¹³C in the p3/2–p1/2 shell model with a Gaussian force, spin 5/2

¹³C is modelled as four protons and five neutrons outside an inert ⁴He core, in the finite basis of the orbits 0p3/2 and 0p1/2 at ε = 0 and 3 MeV. They interact only through the force v exp(−r₁₂²/(0.6 b)²), for oscillator orbitals of length b, with v = −72, −48, 0 and 0 MeV in triplet-even, singlet-even, triplet-odd and singlet-odd states. Bound E, the lowest of the 5 levels with spin I = 5/2.

Bounds are rounded outwards (lower ones down, upper ones up). Gaps come from the printed numbers.

Diagonal elements of the interaction V, in MeV:
p3/2–p3/2, J = 0…3: −2.00, −1.83, −0.49, −2.19
p3/2–p1/2, J = 1, 2: −3.08, −2.19 (T = 0) and 0, −0.98 (T = 1)
p1/2–p1/2, J = 0, 1: −1.00, −1.79
Between J = 0 pairs in p3/2, p1/2, V ≈ [−2.00, −1.42; −1.42, −1.00].

Average over all determinants of protons (p3/2)⁴, neutrons (p3/2)⁴ (p1/2)¹. Pair counts times means of the unrounded V, isospin 0 then 1, are 10·(−2.086) + 18·(−0.740) for p3/2–p3/2 and 2·(−2.525) + 6·(−0.610) for p3/2–p1/2. With Σε = 3, this centroid, taken without regard to spin, is −39.89.

H is the sum over 36 pairs of V + (ε₁ + ε₂)/8, whose lowest eigenvalues, with their (J, T), are at least −4.265 (1, 0), −2.792 (0, 1), −2.195 (3, 0) and −1.820 (2, 0). So E ≥ 36·(−4.265) ≥ −153.54. By Sasaki's bound one pair state holds at most (9 − 1)/2 = 4 pairs, so filling the multiplets gives E ≥ 12·(−4.265) + 12·(−2.792) + 12·(−2.195) ≥ −111.03.

Minimizing ⟨H⟩ over two-body density matrices that obey necessary conditions gives a lower bound. Coupled to good angular momentum, the matrix has 15 entries, with ⟨I²⟩ = 35/4 (which fixes the spin only on average) and ⟨T²⟩ ≥ 3/4. D, Q and G require ⟨O†O⟩ ≥ 0 for O = aa, a†a† and a†a, and T1 and T2 require ⟨O†O + OO†⟩ ≥ 0 for a†a†a† and a†a†a, in blocks labelled by the rank and isospin of O. Where a row's optimum clearly violates a block not yet imposed, one is named.
conditions | blocks, largest size | E ≥ | gap | violated eigenvalue | time
D | 6, 3 | −77.83 | 896% | G(1, 0): −3.1 | 10 ms
DQ | 12, 3 | −37.90 | 11% | G(1, 0): −0.058 | 20 ms
DG | 14, 4 | −41.04 | 81% | Q(0, 1): −0.25 | 20 ms
DQG | 20, 4 | −37.89 | 11% | T2(1/2, 1/2): −0.11 | 20 ms
+T1 | 27, 5 | −37.89 | 11% | T2(1/2, 1/2): −0.11 | 30 ms
+T2 | 36, 17 | −37.75 | 7.8% | – | 70 ms
From above, diagonalization (7 states, 20 ms) gives −37.40. So −37.75 ≤ E ≤ −37.40 MeV, with the lower bound from the +T2 row, whose own certificate isn't printed. Gaps to that upper bound are shares of 4.51 MeV, the depth of V's lowest eigenvalue.

In the trial state, the DQG certificate's squares make up its gap of 0.49 MeV (Q 98%, G 2%). Of its 8 G blocks, this matters most. Listed, from unrounded values, are the lowest eigenvalue at the DQ optimum, the MeV lost if the block is dropped, its squares' value in the trial state, and the main transitions in its leading square.
block | eigenvalue | loss | value | transitions
(1, 0) | −0.06 | 0.010 | 0.01 | 91% p1/2→p3/2, 6% p1/2→p1/2

The orbits' occupations (uncertified), and the number of pairs in the fullest J = 0 isotriplet:
optimum | p3/2 | p1/2 | pairs
DQ | 6.62 | 2.38 | 1.96
DQG | 6.59 | 2.41 | 1.99
+T1 | 6.59 | 2.41 | 1.99
+T2 | 6.69 | 2.31 | 2.10
diagonalization | 6.90 | 2.10 | 2.18

The lowest level of each of these spins, with the same H, has these two lower bounds and upper bound:
I | DQG | +T2 | E ≤
1/2 | −41.17 | −41.08 | −40.94
3/2 | −39.99 | −39.87 | −39.49
5/2 | −37.89 | −37.75 | −37.40
7/2 | −34.75 | −34.72 | −34.71
Above the I = 1/2 level, I = 3/2 lies at 1.07 to 1.59, I = 5/2 lies at 3.19 to 3.68 and I = 7/2 lies at 6.22 to 6.37 MeV. A mixture of the I = 1/2 and 7/2 trial states has the same ⟨I²⟩ as I = 5/2 and an energy of at most −37.61, so no further positivity condition could lift that spin's bound above that energy.